Cutting a 12-site piece of the triangular lattice into fragments: lower bounds in the attractive Hubbard model

The sites, with one orbital each, lie on a triangular grid:

   1
 2   3   4   5   6
       7       8
         9  10  11
          12

The 17 nearest-neighbour bonds are 1–2–3–4–5–6, 9–10–11, 1–3, 3–7, 4–7, 5–8, 6–8, 7–9, 8–10, 8–11, 9–12 and 10–12. The Hamiltonian is H = −t Σ hᵢⱼ + U Σ nᵢ↑nᵢ↓, where hᵢⱼ = Σσ (c†ᵢσ cⱼσ + h.c.) hops along a bond. Here t = −1 and U = −6, so energies are in units of |t|.

We bound E₀, the lowest energy of this finite lattice model with 13 electrons, using interacting pieces of at most five sites.

Bounds are rounded outwards (lower ones down, upper ones up, after a tiny safety margin that can shift even round values). Gaps and percentages come from the printed numbers.

From above, the best determinant found gives −42.015 and a Lanczos vector of spin 1/2 over 731,808 determinants gives E₀ ≤ −44.355, with a hopping energy of −13.1. For a lower bound, put xᵢ = nᵢ − 1 and qᵢ = xᵢ²/2. Since Σxᵢ = 1, the on-site terms equal −6Σqᵢ − 3, and any multiple μ(Σxᵢ − 1) can be subtracted. If H is cut into pieces, E₀ is at least the sum of their lowest eigenvalues, each taken over all electron numbers N and spins S (Anderson's bound).

Start with the bonds. Each term is shared equally among those of the 17 pieces that contain it. Here μ = 1.2, which leaves a constant of −1.8. Like pieces share a row.

piece | how many | N, S | energy ≥
h₁₂ − 3(q₁ + q₂) − 0.6(x₁ + x₂) | 1 | 4, 0 | −4.201
h₁₃ − 3q₁ − 1.5q₃ − 0.6x₁ − 0.3x₃ | 6 | 2, 0 | −3.475
h₃₄ − 1.5q₃ − 2q₄ − 0.3x₃ − 0.4x₄ | 4 | 2, 0 | −3.064
h₄₅ − 2(q₄ + q₅) − 0.4(x₄ + x₅) | 3 | 2, 0 | −3.237
h₅₆ − 2q₅ − 3q₆ − 0.4x₅ − 0.6x₆ | 2 | 2, 0 | −3.636
h₈,₁₀ − 1.5(q₈ + q₁₀) − 0.3(x₈ + x₁₀) | 1 | 2, 0 | −2.887

So E₀ ≥ −1.8 − 4.201 − 6×3.475 − 4×3.064 − 3×3.237 − 2×3.636 − 2.887 = −58.977. The pieces' ground states disagree: ⟨q₁⟩ is 0.381 in {1, 3} but 0.500 in {1, 2} (the symmetry-averaged trial state has 0.422). Moving a little of a term to the piece where it contributes the higher energy raises the sum.

The next table tunes the shares, then adds a free-electron piece that spans the whole graph (its minimum is −Σ|one-electron levels|), and then lets overlapping pieces trade terms Sᵢ·Sⱼ, xᵢxⱼ and longer hops that cancel in the sum. Each entry has its own tuned μ. A piece that lies inside a larger one is dropped.

pieces | how many | sites in each | equal | tuned | free piece | trades | gap/hopping energy | seconds
bonds | 17 | 2 | −58.85 | −58.21 | −53.17 | −53.17 | 67% | 1.7
stars (a site and its neighbours) | 7 | 4–5 | −48.21 | −46.67 | −46.67 | −46.57 | 17% | 2.8
connected triples | 25 | 3 | −52.23 | −49.02 | −48.95 | −48.82 | 34% | 3.0
connected sets of four | 37 | 4 | −51.06 | −47.25 | −47.25 | −47.09 | 21% | 8.1

For the stars, the three steps remove 40%, 0% and 3% of the equal shares' gap.

Here is a whole certificate on the stars, with the shares from the column “tuned” rounded. Here μ = −0.15, which leaves a constant of −3.15. Copies are images under the symmetries of H. A piece's slack is its mean in the symmetry-averaged trial state less its bound.

piece | copies | N, S | energy ≥ | slack
h₁₂ + h₁₃ + h₂₃ + 0.55(h₃₄ + h₃₇) + 0.1h₄₇ − 6(q₁ + q₂) − 6.1q₃ − 0.35(q₄ + q₇) + 0.15(x₁ + x₂) + 0.05x₃ | 1 | 6, 0 | −11.222 | 0.289
0.35h₃₄ + 0.1h₃₇ + 0.4h₄₅ + 0.45h₄₇ + 0.05q₃ − 4.4q₄ − 0.3q₅ − 0.65q₇ + 0.05x₃ + 0.1(x₄ + x₇) − 0.05x₅ | 2 | 4, 0 | −3.278 | 0.381
0.6h₄₅ + 0.7h₅₆ + 0.45h₅₈ + 0.2h₆₈ − 0.6q₄ − 5.15q₅ − 2.7q₆ + 0.15q₈ − 0.05x₄ + 0.1x₅ + 0.05(x₆ + x₈) | 2 | 4, 0 | −5.109 | 0.372
0.3h₅₆ + 0.55h₅₈ + 0.8(h₆₈ + h₈,₁₁) + 0.5h₈,₁₀ + 0.2h₁₀,₁₁ − 0.55q₅ − 3.3q₆ − 6.3q₈ + 0.15q₁₀ − 3q₁₁ + 0.1(x₅ + x₆) + 0.05(x₈ + x₁₀) + 0.075x₁₁ | 2 | 6, 0 | −7.799 | 0.296

So E₀ ≥ −3.15 − 11.222 − 2×3.278 − 2×5.109 − 2×7.799 = −46.744. The slacks of all copies add up to 2.387, which is this certificate's gap up to rounding, and 32% of that lies in the piece on {3, 4, 5, 7} and its image. The best entry in the table of all the cuts gives −46.57 ≤ E₀ ≤ −44.355.